Ground-space overlaps and the gap of the q-deformed AKLT chain at q = 3

On an infinite chain with the spin-1 states |+⟩, |0⟩, |−⟩, Ω has amplitudes ⋯A(s₁)A(s₂)⋯, where
A(+) = [[0,10], [0,0]]
A(0) = [[1,0], [0,−9]]
A(−) = [[0,0], [−3,0]]
In H = Σhᵢ, each h projects 2 adjacent sites on the kernel of their density matrix in Ω. Bound the bulk gap Δ.

All bounds are rounded outwards (lower ones down, upper ones up). Percentages come from the printed bounds.

The entries of A(s₁)A(s₂) give the 2-site states that occur in Ω:
(1,1): −30|+−⟩ + |00⟩
(1,2): −90|+0⟩ + 10|0+⟩
(2,1): 27|0−⟩ − 3|−0⟩
(2,2): 81|00⟩ − 30|−+⟩
They span 4 of 9 dimensions. Products of length 2 span all 2×2 matrices and 3 sites have exactly 4 zero-energy states. So on any longer stretch those differ only by their end indices, and Ω is the infinite chain's only one.

Lower bounds. Let εₘ be the least nonzero level of m consecutive terms with open ends. Terms more than 1 apart commute, so their products are ≥ 0, and ‖h‖ ≤ 1. Squaring the block and adding its translates, as Knabe did, then gives Δ ≥ (mεₘ − 1)/(m − 1). A semidefinite program also finds a γ for which H² − γH splits into positive m-term pieces and positive distant products, so Δ ≥ γ.
m | largest matrix | εₘ ≥ | Knabe | unknowns in the program | γ | seconds
2 | 7 | 73/82 | 32/41 | 5 | 0.780 | 0.03
3 | 19 | 0.8530 | 0.7795 | 59 | 0.80194 | 0.06
4 | 51 | 0.8356 | 0.7808 | 525 | 0.802359 | 0.3
5 | 141 | 0.8260 | 0.7825 | – | not run | 0.04
6 | 393 | 0.8200 | 0.784 | – | not run | 0.3

The transfer map E(X) = ΣA(s)XA(s)ᵀ is [[1,100], [9,81]] on X₁₁,X₂₂ and −9 on X₁₂ (likewise transposed). From (x + 9)³(x − 91) = 0 its top eigenvalue is λ = 91, with left eigenvector L = diag(1, 10) and right R = diag(10, 9). The next in modulus is −9, so the correlation length is 0.432.

Inner products of n-site ground states are entries of Eⁿ, here block by block:
E²: [[901,8200], [738,7461]]; 81
They fix δ = ‖G_XY G_YZ − G_XYZ‖, where G projects on the zero-energy states of adjacent stretches X, Y, Z. Following Fannes, Nachtergaele and Werner, cover the chain by blocks XY of m terms, s = |X| = |Z| sites apart. Each is at least εₘ(1 − G), and those projectors add up to an operator with gap at least 1 − 2δ. Averaging over the s placements gives Δ ≥ (s/m)εₘ(1 − 2δ):
2+1+2 sites: δ ≤ 0.109, Δ ≥ (2/2)·73/82·0.782 ≥ 0.696
2+2+2 sites: δ ≤ 0.0107, Δ ≥ (2/3)·0.8530·0.9786 ≥ 0.556
3+2+3 sites: δ ≤ 0.0098, Δ ≥ (3/4)·0.8356·0.9804 ≥ 0.614
3+3+3 sites: δ ≤ 0.000969, Δ ≥ (3/5)·0.8260·0.998062 ≥ 0.494
4+3+4 sites: δ ≤ 0.000969, Δ ≥ (4/6)·0.8200·0.998062 ≥ 0.545
Nachtergaele's martingale method instead sorts an excitation by the leftmost site Z at which it leaves the ground space. If YZ has n sites and m terms, X is infinite and δ√n < 1, then Δ ≥ εₘ(1 − δ√n)²/m:
∞+2+1 sites: δ ≤ 0.0103, δ√3 ≤ 0.018, Δ ≥ 73/82·0.982²/2 ≥ 0.429
∞+3+1 sites: δ ≤ 0.00102, δ√4 ≤ 0.003, Δ ≥ 0.8530·0.997²/3 ≥ 0.282
∞+4+1 sites: δ ≤ 0.000101, δ√5 ≤ 0.001, Δ ≥ 0.8356·0.999²/4 ≥ 0.208
∞+5+1 sites: δ ≤ 0.00001, δ√6 ≤ 0.001, Δ ≥ 0.8260·0.999²/5 ≥ 0.164
∞+6+1 sites: δ ≤ 0.000001, δ√7 ≤ 0.001, Δ ≥ 0.8200·0.999²/6 ≥ 0.136

One site has density matrix [[9,0,0], [0,73,0], [0,0,9]]/91. A single mode Σₓe^(ikx)(Oₓ − ⟨O⟩)Ω is orthogonal to Ω, so Δ is at most its energy f/S, where f and S are the Fourier sums over all x of ⟨O₀†HOₓ⟩ and of the connected Cₓ = ⟨O₀†Oₓ⟩. Cₓ and S come from unrounded values. Leaving out each O that repeats a bound:
O | ⟨O⟩ | C₀, C₁, C₂ | f | k | S | Δ ≤
Sᶻ | 0 | 18/91, −900/8281, 0.0107 | 0.1763 − 0.1763 cos k | π | 18/41 | 0.804
|+⟩⟨+| | 9/91 | 738/8281, −81/8281, 0.000967 | 0.08815 − 0.002147 cos k | π | 0.1108 | 0.815
|+⟩⟨0| | 0 | 73/91, −81/8281, 0.000967 | 0.803 + 0.137 cos k | π | 0.824 | 0.809
|+⟩⟨−| | 0 | 9/91, 0, 0 | 0.1957 − 0.002147 cos k | 0 | 9/91 | 1.96
|0⟩⟨+| | 0 | 9/91, −81/8281, 0.000967 | 0.1075 − 0.002359 cos k | π | 450/3731 | 0.911
|0⟩⟨0| | 73/91 | 0.159, 576/8281, −0.00688 | 0.1763 + 0.1677 cos k | 2π/3 | 0.09742 | 0.949
Optimizing a plane wave of one tensor that replaces the A's on 1, 2, 3, 4, 5 sites (8, 24, 72, 216, 648 parameters, 2 s) gives Δ ≤ 0.80317, 0.802361, 0.802361, 0.802361, 0.802361 at k = π.

So 0.802359 ≤ Δ ≤ 0.802361, a width of under 0.001% of the upper bound. Overlapping blocks reach 87% of the upper bound, and the martingale method 53%.